Stark shift of singlet CF₂ at 200 kV/cm

Treat singlet CF₂ as a rigid rotor with principal axes a, b and c, ignoring nuclear spin. Its calculated dipole (B3LYP/def2-TZVPPD) is 0.59 D along the b axis. With no angular momentum about the field, a state is a function of the field's direction n = (x, y, z) in the frame (a, b, c). In GHz, with its rounded rotational constants, a coupling of 0.5034 per D·kV/cm and L = −i n×∇ on the unit sphere,

H = 87.5 L_x² + 12.5 L_y² + 10.9 L_z² − 59.4y.

Bound its lowest eigenvalue E, and how well 200 kV/cm orients the dipole. All claims are about this model, not about experiment.

Bounds, including derived ones and any figure marked "at least", are rounded outwards (lower ones down, upper ones up). Gaps and percentages come from the printed bounds.

The field term alone gives E ≥ −59.4. To use the kinetic energy, take Barta's bound E ≥ min Hψ/ψ with ψ = exp(k·n). The linear part of this local energy is (98.4k_y − 59.4)y, when k_x = k_z = 0, and the rest is −87.5(n×k)_x² − 12.5(n×k)_y² − 10.9(n×k)_z². Cancelling the linear part, with k ≈ (0, 0.604, 0), proves E ≥ −31.9. The better choice k = (0, 0.43, 0) has

Hψ/ψ ≈ −17.088y − 2.015x² − 16.179z².

Add 16.18(x² + y² + z² − 1), which is zero, and complete the squares:

14.16x² + 16.18(y − 0.5281)² + 0.00125z² − 20.692.

Done in exact fractions, this gives E ≥ −20.70.

From above, k = (0, 0.56, 0) has |⟨n⟩| = coth 2|k| − 1/(2|k|) = 0.345427, with |k| = 0.560000, and energy (0.345427/0.560000)(49.2·0.56² − 59.4·0.56). Hence E ≤ −11.00.

For a convergent ladder, keep the spherical harmonics up to J, and within the rest replace the field term by its minimum, −59.4. That lowers H and leaves only shell J + 1 coupled; higher shells lie above 10.9(J + 2)(J + 3) − 59.4. At J = 0 the coupled levels solve E = −59.4²/[3(39.00 − E)], the rest of shell 1 lies at −36.00 and 40.60, and the bound is the least of all these.

J | lower | Ritz (upper) | gap/|E| | time
0 | −37 | 0 | 329% | 5 ms
1 | −12.1 | −10.7 | 12% | 5 ms
2 | −11.238 | −11.220 | 0.16% | 6 ms
3 | −11.23278 | −11.23260 | 0.0016% | 9 ms
4 | −11.232739 | −11.232737 | 1.8×10⁻⁵% | 7 ms

So the exponentials miss E by 84% from below and 2.1% from above, and the ladder passes them at J = 1 and J = 2. Second-order perturbation theory, −(59.4²/98.4)/3 = −11.952, is too low by at least 0.71. Harmonic libration about the field, with quanta 35.98 and 102.0, gives half their sum less 59.4, or 9.59, too high by at least 20.

E is concave in the field, and its slope against the relative field is −59.4⟨cos⟩, for the angle between dipole and field. At 198 and 202 kV/cm it is at least −11.0218 and −11.4454, against at most −11.2327 midway. So (−11.0218 + 11.2327)/0.01 ≤ 59.4⟨cos⟩ ≤ (−11.2327 + 11.4454)/0.01, and for singlet CF₂ ⟨cos⟩ lies in [0.3550, 0.3581]. The next eigenvalue of this H, 23.4 above E without a field, lies in [17.62415, 17.62418] by the last row's matrices, which is 28.8568 to 28.8570 above it.

Gaps and ratios use the printed bounds unless stated. Intermediate decimals and uncertified values are each rounded from full precision, but the libration estimate uses the printed ones. The comparisons with E use the table's best bounds, which are tighter than the worked exponentials'.